Eight impenetrable particles of unequal masses

Point particles of masses 1, 1, 3, 1, 1, 2, 3 and 3 keep that order in a hard box of length 1. H = −Σ(1/mᵢ)∂ᵢ², and ψ vanishes at every contact, so this is a billiard in an 8-simplex. Bound its ground energy E, in units of π².

Bounds are rounded outwards (lower ones down, upper ones up). Percentages come from the printed bounds.

Equal masses m are free fermions with E = 204/m, and adding mass lowers E, so 68 ≤ E ≤ 204.

Let s₀, …, s₈ be the gaps. Their product φ is positive, and its local energy Hφ/φ, whose minimum is a lower bound (Barta), is 2/(s₀s₁) + 2/(s₁s₂) + 2/(3s₂s₃) + 2/(s₃s₄) + 2/(s₄s₅) + 1/(s₅s₆) + 2/(3s₆s₇) + 2/(3s₇s₈). Apply AM–GM with the weights (8, 7, 3, 7, 6, 5, 4, 6)/46. The resulting monomial is least at s = (8, 15, 10, 10, 13, 11, 9, 10, 6)/92, so π²E ≥ 8×46³/(6¹²·7¹⁴·8¹⁶·9¹²·10³⁵·11¹¹·12⁴·13¹³·15¹⁵·18⁶)^(1/46), or E ≥ 80.91.

Dropping the kinetic energy of every (k + 1)-th particle turns it into a wall that may stand anywhere. A block between walls costs e/length², and by Hölder the blocks together cost at least (Σ∛e)³. Unequal blocks are triangles and tetrahedra, certified by finite elements. Their e and all cube roots are rounded down.

k | frozen particles | blocks' masses and e | cost
1 | 1, 3, 5, 7 | (1) 1; (1) 1; (2) 1/2; (3) 1/3 | (1 + 1 + 0.793 + 0.693)³ ≥ 42.36
1 | 2, 4, 6, 8 | (1) 1; (3) 1/3; (1) 1; (3) 1/3 | (1 + 0.693 + 1 + 0.693)³ ≥ 38.82
2 | 1, 4, 7 | (1, 3) 3.111; (1, 2) 3.643; (3) 1/3 | (1.459 + 1.538 + 0.693)³ ≥ 50.24
2 | 2, 5, 8 | (1) 1; (3, 1) 3.111; (2, 3) 2.062 | (1 + 1.459 + 1.272)³ ≥ 51.93
2 | 3, 6 | (1, 1) 5; (1, 1) 5; (3, 3) 5/3 | (1.709 + 1.709 + 1.185)³ ≥ 97.52
3 | 1, 5 | (1, 3, 1) 10.83; (2, 3, 3) 5.427 | (2.212 + 1.757)³ ≥ 62.52
3 | 2, 6 | (1) 1; (3, 1, 1) 10.12; (3, 3) 5/3 | (1 + 2.163 + 1.185)³ ≥ 82.19
3 | 3, 7 | (1, 1) 5; (1, 1, 2) 11.25; (3) 1/3 | (1.709 + 2.240 + 0.693)³ ≥ 100.0
3 | 4, 8 | (1, 1, 3) 10.12; (1, 2, 3) 8.116 | (2.163 + 2.009)³ ≥ 72.61

Each particle moves in k of its k + 1 rows, so E ≥ 42.36 + 38.82 ≥ 81.18, E ≥ (50.24 + 51.93 + 97.52)/2 ≥ 99.84 and E ≥ (62.52 + 82.19 + 100.0 + 72.61)/3 ≥ 105.7. From above, try Πsᵃ, with a power a for each gap.

gap | adjacent Σ1/m | a | Σ(1/m)/(2a − 1) | mean s
s₀ | 1 | 5/4 | 2/3 | 3.5/34.5 = 0.101
s₁ | 1 + 1 = 2 | 7/4 | 4/5 | 4.5/34.5 = 0.130
s₂ | 1 + 1/3 = 4/3 | 3/2 | 2/3 | 4/34.5 = 0.116
s₃ | 1/3 + 1 = 4/3 | 3/2 | 2/3 | 4/34.5 = 0.116
s₄ | 1 + 1 = 2 | 7/4 | 4/5 | 4.5/34.5 = 0.130
s₅ | 1 + 1/2 = 3/2 | 3/2 | 3/4 | 4/34.5 = 0.116
s₆ | 1/2 + 1/3 = 5/6 | 5/4 | 5/9 | 3.5/34.5 = 0.101
s₇ | 1/3 + 1/3 = 2/3 | 5/4 | 4/9 | 3.5/34.5 = 0.101
s₈ | 1/3 | 1 | 1/3 | 3/34.5 = 0.087

With Σ(2a + 1) = 34.5 and the fourth column's sum, Dirichlet's integral gives π²E ≤ 33.5×32.5×(341/60)/4. A polynomial factor improves on it:

degree | terms | E ≤ | excess over 105.7 | time
0 | 1 | 156.8 | 48% | 7 ms
1 | 9 | 154.7 | 46% | 7 ms
2 | 45 | 143.5 | 36% | 10 ms
3 | 165 | 140.2 | 33% | 40 ms

So 105.7 ≤ E ≤ 140.2, where the lower bound is that of k = 3. The last trial state has the mean gaps (0.105, 0.134, 0.117, 0.118, 0.135, 0.122, 0.100, 0.093, 0.076).